Temple–Kato bounds from the top down for a quadratic-plus-quartic potential on the line

(a) A particle on the line has H = −d²/dx² + V with V = x⁴ + x²/2 (ħ²/2m = 1). E₀ < E₁ < … are its levels among even states. Starting from a crude lower bound on E₂, enclose E₁ and then E₀.
(b) As in (a), with V = 2x⁴ + x²/2.

Bounds are rounded outwards (lower ones down, upper ones up), and energy variances are rounded up. Gaps and percentages come from the rounded numbers as printed.

(a) By symmetry all formulas are written for x > 0.

The harmonic potential V₀ = 4x² has levels eₙ = 2(4n + 1). Since
  V − V₀ + 25/8 = x⁴ − 7x²/2 + 25/8 = (x² − 7/4)² + 1/16 ≥ 0
min–max gives E₂ ≥ 18 − 25/8 = 119/8.

Write η for a state's mean energy and σ² for its variance. For χ = (x² − 1/4)φ with φ = e^(−x²), (H − 8)χ = (x⁶ − 15x⁴/4 + 23x²/8 − 1/2)φ. Averaging over the normalized φ², ⟨xⁿ⁺²⟩/⟨xⁿ⟩ = (n + 1)/4, so ⟨x²⟩ = 1/4, ⟨x⁴⟩ = 3/16, ⟨x⁶⟩ = 15/64, ⟨x⁸⟩ = 105/256, ⟨x¹⁰⟩ = 945/1024 and ⟨x¹²⟩ = 10395/4096. Then
  ‖χ‖² = ⟨x⁴ − x²/2 + 1/16⟩ = 3/16 − 1/8 + 1/16 = 1/8
  (χ, (H − 8)χ) = ⟨x⁸ − 4x⁶ + 61x⁴/16 − 39x²/32 + 1/8⟩ = 105/256 − 15/16 + 183/256 − 39/128 + 1/8 = 1/128
  ‖(H − 8)χ‖² = ⟨x¹² − 15x¹⁰/2 + 317x⁸/16 − 361x⁶/16 + 769x⁴/64 − 23x²/8 + 1/4⟩ = 10395/4096 − 14175/2048 + 33285/4096 − 5415/1024 + 2307/1024 − 23/32 + 1/4 = 489/2048
so η₁ = 8 + (1/128)/(1/8) = 129/16 and σ₁² = (489/2048)/(1/8) − (1/16)² = 61/32. As (H − E₁)(H − 119/8) ≥ 0, E₁ ≥ 129/16 − (61/32)/(119/8 − 129/16) = 13573/1744 > 7.782.

Now E₁ ≥ 23/3 serves in Temple's inequality for the lowest level. For ψ = φ = e^(−3x²/4), (H − 3/2)ψ = (x⁴ − 7x²/4)φ. Averaging over the normalized φ², ⟨xⁿ⁺²⟩/⟨xⁿ⟩ = (n + 1)/3, so ⟨x²⟩ = 1/3, ⟨x⁴⟩ = 1/3, ⟨x⁶⟩ = 5/9 and ⟨x⁸⟩ = 35/27. Then
  (ψ, (H − 3/2)ψ) = ⟨x⁴ − 7x²/4⟩ = 1/3 − 7/12 = −1/4
  ‖(H − 3/2)ψ‖² = ⟨x⁸ − 7x⁶/2 + 49x⁴/16⟩ = 35/27 − 35/18 + 49/48 = 161/432
so η = 3/2 − 1/4 = 5/4 and σ² = 161/432 − (1/4)² = 67/216. Thus E₀ ≥ 5/4 − (67/216)/(23/3 − 5/4) = 3331/2772 > 1.201.

Since E₀ ≤ 5/4, also (H − 5/4)(H − E₁) ≥ 0, and χ gives Kato's E₁ ≤ 129/16 + (61/32)/(129/16 − 5/4) = 14549/1744 < 8.343.

So 1.201 ≤ E₀ ≤ 1.250, a gap of 4.0% of the zero-point energy. Numerically (uncertified) E₀ ≈ 1.2333. On the same scale the lower bound misses it by 2.6%, and the upper by 1.4%. The interval 7.782 ≤ E₁ ≤ 8.343, around the numerical 8.0665, is 8.2% of the numerical spacing. Note that η₁ ≈ 8.0625 lies below E₁, so it is no upper bound.

(b) The harmonic potential V₀ = 9x² has levels eₙ = 3(4n + 1). Since
  V − V₀ + 73/8 = 2x⁴ − 17x²/2 + 73/8 = 2(x² − 17/8)² + 3/32 ≥ 0
min–max gives E₂ ≥ 27 − 73/8 = 143/8.

For χ = (x² − 1/5)φ with φ = e^(−5x²/4), (H − 10)χ = (2x⁶ − 123x⁴/20 + 73x²/20 − 1/2)φ. Averaging over the normalized φ², ⟨xⁿ⁺²⟩/⟨xⁿ⟩ = (n + 1)/5, so ⟨x²⟩ = 1/5, ⟨x⁴⟩ = 3/25, ⟨x⁶⟩ = 3/25, ⟨x⁸⟩ = 21/125, ⟨x¹⁰⟩ = 189/625 and ⟨x¹²⟩ = 2079/3125. Then
  ‖χ‖² = ⟨x⁴ − 2x²/5 + 1/25⟩ = 3/25 − 2/25 + 1/25 = 2/25
  (χ, (H − 10)χ) = ⟨2x⁸ − 131x⁶/20 + 122x⁴/25 − 123x²/100 + 1/10⟩ = 42/125 − 393/500 + 366/625 − 123/500 + 1/10 = −13/1250
  ‖(H − 10)χ‖² = ⟨4x¹² − 123x¹⁰/5 + 20969x⁸/400 − 9379x⁶/200 + 7789x⁴/400 − 73x²/20 + 1/4⟩ = 8316/3125 − 23247/3125 + 440349/50000 − 28137/5000 + 23367/10000 − 73/100 + 1/4 = 6459/25000
so η₁ = 10 + (−13/1250)/(2/25) = 987/100 and σ₁² = (6459/25000)/(2/25) − (13/100)² < 3.22. As (H − E₁)(H − 143/8) ≥ 0, E₁ ≥ 987/100 − 3.22/(143/8 − 987/100) > 9.4677.

Now E₁ ≥ 28/3 serves in Temple's inequality for the lowest level. For ψ = (1 + 4x²/5)φ with φ = e^(−3x²/2), (H − 1)ψ = (8x⁶/5 − 24x⁴/5 + 27x²/10 + 2/5)φ. Averaging over the normalized φ², ⟨xⁿ⁺²⟩/⟨xⁿ⟩ = (n + 1)/6, so ⟨x²⟩ = 1/6, ⟨x⁴⟩ = 1/12, ⟨x⁶⟩ = 5/72, ⟨x⁸⟩ = 35/432, ⟨x¹⁰⟩ = 35/288 and ⟨x¹²⟩ = 385/1728. Then
  ‖ψ‖² = ⟨16x⁴/25 + 8x²/5 + 1⟩ = 4/75 + 4/15 + 1 = 33/25
  (ψ, (H − 1)ψ) = ⟨32x⁸/25 − 56x⁶/25 − 66x⁴/25 + 151x²/50 + 2/5⟩ = 14/135 − 7/45 − 11/50 + 151/300 + 2/5 = 341/540
  ‖(H − 1)ψ‖² = ⟨64x¹²/25 − 384x¹⁰/25 + 792x⁸/25 − 616x⁶/25 + 69x⁴/20 + 54x²/25 + 4/25⟩ = 77/135 − 28/15 + 77/30 − 77/45 + 23/80 + 9/25 + 4/25 = 3961/10800
so η = 1 + (341/540)/(33/25) = 479/324 and σ² = (3961/10800)/(33/25) − (155/324)² < 0.049. Thus E₀ ≥ 479/324 − 0.049/(28/3 − 479/324) > 1.4721.

Since E₀ ≤ 479/324, also (H − 479/324)(H − E₁) ≥ 0, and χ gives Kato's E₁ ≤ 987/100 + 3.22/(987/100 − 479/324) < 10.2538.

So 1.4721 ≤ E₀ ≤ 1.4784, a gap of 0.43% of the zero-point energy. Numerically (uncertified) E₀ ≈ 1.47552. On the same scale the lower bound misses it by 0.23%, and the upper by 0.20%. The interval 9.4677 ≤ E₁ ≤ 10.2538, around the numerical 9.88177, is 9.4% of the numerical spacing. Note that η₁ ≈ 9.87000 lies below E₁, so it is no upper bound.